Is there a complete gap above band 1 of a face-centred cubic lattice with space group F23?

An atom in the infinite continuum has H = −∇² + V with

V = 4 cos x cos y cos z + 6 sin x sin y sin z − 0.4 [cos(4x + 2y) + cos(4x − 2y) + cyclic].

Lengths are in units of a/2π and energies of (2πħ/a)²/2m, for a cube of side a. Reciprocal vectors G = (h, j, l) have integer entries that are all even or all odd, and |G|² = h² + j² + l². Bound Δ = min E₂(k) − max E₁(k), over the whole Brillouin zone of the primitive cell. “+ cyclic” adds the two images, under x → y → z → x, of all the terms before it in its sum.

Bounds are rounded outwards (lower ones down, upper ones up), and squared distances are rounded up. Percentages and bounds on Δ come from the printed numbers, unless marked “before rounding” or “by slope”.

Term by term V ≥ −(4×1 + 6×1 + 0.4×6) = −12.4, and subdividing the cell proves V ≥ v = −6.41. Treated as separate oscillators (uncertified), the wells give no gap above band 1, to the digits shown.

well at (in units of π) | per primitive cell | V | curvatures κ | quanta √(2κ) | lowest level
(0, 0, 1) | 1 | −6.40 | 20.0, 20.0, 20.0 | 6.32, 6.32, 6.32 | 3.08
(0.35, 0.35, 1.35) | 4 | −5.05 | 5.05, 5.05, 12.2 | 3.18, 3.18, 4.94 | 0.60
(0, 0, 0) | 1 | 1.60 | 12.0, 12.0, 12.0 | 4.90, 4.90, 4.90 | 8.95

Symmetry and time reversal leave 1/24 of the zone, a polyhedron with corners Γ = (0, 0, 0), L = (1/2, 1/2, 1/2), X = (1, 0, 0), K = (3/4, 3/4, 0), K′ = (3/4, 0, 3/4), W = (1, 1/2, 0) and W′ = (1, 0, 1/2), where |k|² ≤ 5/4. Plane waves up to a cutoff give upper bounds. On the rest H(k) ≥ d(G) = (|G| − |k|max)² − 6.41. If every d exceeds 0.4, subtracting Σ V|G⟩⟨G|V/(d − 0.4) over them (Schur) gives a lower matrix, whose levels below 0.4 are lower bounds at every k. Where a coarse search puts the edges, the two matrices give:

G² up to | waves | least d | E₁ at W | E₂ at X
8 | 27 | (√11 − 1.12)² − 6.41 ≈ −1.6 | ≤ −1.205, no lower bound | ≤ −0.311, no lower bound
16 | 65 | (√19 − 1.12)² − 6.41 ≈ 4.1 | [−1.462, −1.389] | [−0.683, −0.539]
27 | 169 | (√32 − 1.12)² − 6.41 ≈ 14.2 | [−1.4129, −1.4057] | [−0.5842, −0.5761]
40 | 283 | (√43 − 1.12)² − 6.41 ≈ 23.2 | [−1.41016, −1.40956] | [−0.58105, −0.58056]

With 283 waves, the symmetry points and corners show that Δ ≤ −0.58 + 1.411 = 0.831:

k | levels for V = 0 | E₁ | E₂
Γ | 0, 3 (×8) | [−1.730, −1.729] | [0.320, 0.322]
L | 3/4 (×2) | [−1.513, −1.512] | [−0.425, −0.424]
X | 1 (×2) | [−1.412, −1.410] | [−0.582, −0.580]
W | 5/4 (×4) | [−1.411, −1.409] | [−0.575, −0.573]
K | 9/8 (×3) | [−1.421, −1.419] | [−0.561, −0.560]

In between, use that H(k) − |k|² is affine in k. Cut the domain into eight cells and freeze the lowest state of each centre. Its energy is at least E₁ and convex in k, so the corners prove E₁ ≤ −1.138, as the worst cell keeps the better bound that the same test gave on a larger cell, from which it was cut:

corners (worst 6 cells) | top Ritz value there | bound kept from a larger cell
Γ, X, (1/2, 1/4, 0), (1/2, 0, 1/4) | −1.578, −1.116, −1.554, −1.554 | −1.138 on Γ, X, W, W′
(1/2, 0, 1/4), L, (1/2, 1/4, 0), W′ | −1.517, −1.374, −1.475, −1.141 | –
Γ, L, K, W | −1.268, −1.367, −1.236, −1.147 | –
Γ, L, K′, W′ | −1.268, −1.367, −1.236, −1.147 | –
(1/2, 1/4, 0), L, W, W′ | −1.405, −1.384, −1.224, −1.179 | –
(1/2, 0, 1/4), X, (1/2, 1/4, 0), W′ | −1.505, −1.275, −1.454, −1.184 | –

For E₂, cut the domain afresh, and in each cell add to the lower matrix a large multiple of the projector on the centre's lowest state. That has rank one, so the least eigenvalue μ is still at most E₂. For any point c, μ − |k − c|² is concave in k, so its least value at the corners bounds the whole cell. With rounded entries this gives E₂ ≥ −0.776:

corners (worst 6 cells) | μ there | c | squared distance to c | least difference
Γ, X, (1/2, 1/4, 0), W′ | 0.293, −0.719, −0.249, −0.703 | (1, 0, 0.23) | 1.053, 0.053, 0.366, 0.073 | −0.776
(3/4, 1/8, 1/4), L, W, W′ | −0.498, −0.435, −0.635, −0.632 | (0.97, 0.27, 0.27) | 0.070, 0.327, 0.127, 0.127 | −0.762
Γ, L, K, W | 0.266, −0.484, −0.614, −0.690 | (0.85, 0.5, 0.15) | 0.995, 0.245, 0.095, 0.045 | −0.735
Γ, L, K′, W′ | 0.266, −0.484, −0.614, −0.690 | (0.85, 0.15, 0.5) | 0.995, 0.245, 0.095, 0.045 | −0.735
(1/2, 0, 1/4), L, (1/2, 1/4, 0), W′ | −0.267, −0.480, −0.268, −0.686 | (0.85, 0.15, 0.5) | 0.208, 0.245, 0.383, 0.045 | −0.731
(1/2, 1/4, 0), X, W, W′ | −0.360, −0.606, −0.599, −0.601 | (1, 0.24, 0.24) | 0.308, 0.116, 0.126, 0.126 | −0.727

Conversely, E₁ ≥ −1.41016 at W and E₂ ≤ −0.58056 at X, so Δ ≤ 0.82960. The slack is the distance to that, as a share of its size. Now bisect the worst cell repeatedly, each half keeping its parent's bound if that is better. Here the corner values and distances aren't rounded. For comparison, the last column uses only that √(E + 6.41) has slope at most 1 in k, with at least as many cells.

cells | max E₁ ≤ | min E₂ ≥ | Δ ≥ | slack | time | Δ ≥, by slope
4 + 4 | −1.102 | −0.817 | 0.285 | 66% | 0.8 s | −6.175
8 + 8 | −1.138 | −0.774 | 0.364 | 56% | 2.2 s | −4.792
40 + 40 | −1.279 | −0.650 | 0.629 | 24% | 14 s | −2.125
200 + 200 | −1.388 | −0.588 | 0.800 | 3.6% | 67 s | −0.822
800 + 800 | −1.4072 | −0.5811 | 0.8261 | 0.42% | 260 s | −0.143

So 0.8261 ≤ Δ ≤ 0.82960, and the gap is complete. Before rounding, the cutoff's uncertainty in the two levels behind the upper bound makes up 31% of this interval. The cells that could still hold the edges are too spread out to locate them.

The same proof at other depths gives:

V scaled by | max E₁ | min E₂ | Δ
0.25 | [0.773, 0.793] | [0.823, 0.837] | [0.030, 0.064]
0.5 | [0.138, 0.165] | [0.467, 0.475] | [0.302, 0.337]
0.75 | [−0.603, −0.577] | [−0.023, −0.016] | [0.554, 0.587]
1 | [−1.41016, −1.4072] | [−0.5811, −0.58056] | [0.8261, 0.82960]